First hole band in a continuum model of alternately twisted trilayer WS₂ at 2.5°, with a 2 meV bias

Take a moiré period of 7.3 nm and a mass of 0.4 mₑ, rounded so that a wave p = (h, j), in reciprocal vectors 60° apart, costs 94|p|² = 94(h² + hj + j²) meV. Summing over g = (1, 0), (−1, 1), (0, −1), and with illustrative couplings, one valley's holes see −22 Σ cos(g·r + 75°) + 1 in layer 1, −44 Σ cos(g·r − 75°) in layer 2 and −22 Σ cos(g·r + 75°) − 1 in layer 3. Tunnelling out of layer 2 multiplies by −9 Σ exp(iq·r), over q = (−1/3, −1/3), (2/3, −1/3), (−1/3, 2/3). Bloch vector k has p = k + G + K in layers 1 and 3 and k + G − K in layer 2, with K = (1/3, 1/3). G is any reciprocal vector. With bands E₁(k) ≤ E₂(k) ≤ …, bound the first one's width W and the gap Δ = min E₂ − max E₁, and test whether the band is topological.

Bounds not marked as approximate are rounded outwards (lower ones down, upper ones up), scaled squared distances up and margins down. Percentages and bounds on W and Δ come from the printed numbers.

The potential is at least −93.4 and the tunnelling at most 38.2 in norm, so H ≥ 94|p|² − 131.6. Using that on the waves beyond a cutoff, in the Schur complement, gives a lower matrix to set against Ritz's. At Γ and ±K, combine each wave with its turns by 120°, which takes (1, 0) to (−1, 1), and by 240°, weighted by 1, ωᵐ and ω²ᵐ, with ω = exp(2πi/3). H conserves this rotation index m, and the waves with |p|² ≤ 1/3 give these small matrices:

k | m | layer: diagonal entry | size of coupling | lowest level ≤ | with more waves
Γ | 0 | 1: 94/3 + 1 − 22 cos 75° ≈ 26.64; 2: 94/3 − 44 cos 75° ≈ 19.95; 3: 94/3 − 1 − 22 cos 75° ≈ 24.64 | 18, 18 | −2.8 | [−8.6, −8.5]
Γ | 1 | 1: 94/3 + 1 − 22 cos 195° ≈ 53.58; 2: 94/3 − 44 cos 195° ≈ 73.83; 3: 94/3 − 1 − 22 cos 195° ≈ 51.58 | 9, 9 | 46.5 | [27.0, 27.1]
Γ | 2 | 1: 94/3 + 1 − 22 cos 315° ≈ 16.78; 2: 94/3 − 44 cos 315° ≈ 0.22; 3: 94/3 − 1 − 22 cos 315° ≈ 14.78 | 9, 9 | −6.9 | [−14.9, −14.8]
K | 0 | 1: 94/3 + 1 − 22 cos 75° ≈ 26.64; 2: 0; 3: 94/3 − 1 − 22 cos 75° ≈ 24.64 | 9√3, 9√3 | −12.6 | [−30.2, −30.1]
K | 1 | 1: 94/3 + 1 − 22 cos 315° ≈ 16.78; 3: 94/3 − 1 − 22 cos 315° ≈ 14.78 | 0 | 14.8 | [9.2, 9.3]
K | 2 | 1: 94/3 + 1 − 22 cos 195° ≈ 53.58; 3: 94/3 − 1 − 22 cos 195° ≈ 51.58 | 0 | 51.6 | [34.6, 34.7]
−K | 0 | 1: 1; 2: 94/3 − 44 cos 75° ≈ 19.95; 3: −1 | 9√3, 9√3 | −14.2 | [−21.0, −20.9]
−K | 1 | 2: 94/3 − 44 cos 315° ≈ 0.22 | – | 0.3 | [−13.5, −13.4]
−K | 2 | 2: 94/3 − 44 cos 195° ≈ 73.83 | – | 73.9 | [38.3, 38.4]

In the whole zone |k| ≤ 1/√3, and one lower matrix serves for all levels below 11 if the omitted waves lie higher:

waves | omitted waves at least | upper − lower for E₁ and E₂ at the corners
36 | 94(√(13/3) − 1/√3)² − 131.6 ≈ 81 | up to about 4.9
63 | 94(√(19/3) − 1/√3)² − 131.6 ≈ 222 | up to about 0.15
108 | 94(√(31/3) − 1/√3)² − 131.6 ≈ 522 | up to about 0.0013

The rotations and a mirror with complex conjugation leave 1/6 of the zone, a triangle with corners Γ = (0, 0), K′ = (2/3, −1/3) and K = (1/3, 1/3) (K′ is equivalent to −K). Cut it into cells, and let μ ≤ E₁ be the lower matrix's least eigenvalue. For any point c, μ − 94|k − c|² is concave in k, so its least value at the corners bounds the whole cell. With rounded entries, four triangles give E₁ ≥ −32.5:

corners | μ there | c | 94 × squared distance to c | least difference
Γ, (1/3, −1/6), (1/6, 1/6) | −14.9, −20.8, −25.1 | (0.2, 0.09) | 6.3, 4.7, 0.5 | −25.6
(1/6, 1/6), (1/3, −1/6), K | −25.1, −20.8, −30.2 | (0.33, 0.18) | 2.8, 11.2, 2.3 | −32.5
(1/3, −1/6), (1/2, 0), K | −20.8, −25.9, −30.2 | (0.33, 0.18) | 11.2, 2.9, 2.3 | −32.5
(1/3, −1/6), K′, (1/2, 0) | −20.8, −21.0, −25.9 | (0.5, −0.06) | 5.4, 5.4, 0.4 | −26.4

From above, freeze each cell's lowest state at its centre. Its energy is convex in k, so the corners prove E₁ ≤ −11.8:

corners | frozen state's energy there
Γ, (1/6, −1/12), (1/6, 1/6) | −11.8, −15.9, −22.2
(1/6, −1/12), (1/3, −1/6), (1/6, 1/6) | −16.3, −18.3, −21.4
(1/6, 1/6), (1/3, −1/6), K | −24.6, −13.6, −27.5
(1/3, −1/6), K′, K | −16.8, −13.0, −21.9

E₂ is bounded from below like E₁, after adding to the lower matrix a large multiple of the projector on the centre's lowest state, which has rank one. Conversely, E₁ ≤ −30.110 at K, E₁ ≥ −14.882 at Γ and E₂ ≤ −13.469 at −K, so Δ ≤ 1.413 and W ≥ 15.228. The slack is the distance to that, as a share of it. Now bisect the worst cell repeatedly, each half keeping its parent's bound if that is better. Here the corner values and distances aren't rounded.

triangles, at most | min E₁ ≥ | max E₁ ≤ | min E₂ ≥ | W ≤ | slack | time
4 | −32.3 | −11.8 | −15.1 | 20.5 | 35% | 0.4 s
16 | −30.123 | −14.859 | −13.474 | 15.264 | 0.24% | 1.6 s

So 15.228 ≤ W ≤ 15.264 and 1.385 ≤ Δ ≤ 1.413 meV. The band is isolated, with Δ/W ≥ 0.090, and has m = 2, 0 and 0 at Γ, K and −K. Up to sign, their sum is the Chern number modulo 3, so it isn't zero.

As the bias (half of which is added to layer 1, and half taken from the last layer) varies from its 2 meV, these are the lowest state's m and the least margin by which it lies below the next:

bias | Γ | K | −K
0 | 2, by 6.3 | 0, by 39 | 0, by 7.4
5 | 2, by 6.3 | 0, by 38 | 0, by 7.6
15 | 2, by 5.8 | 0, by 33 | 0, by 9.7
40 | 2, by 3.3 | 0, by 22 | 0, by 18
80 | 2, by 3.8 | 0, by 7.0 | 0, by 36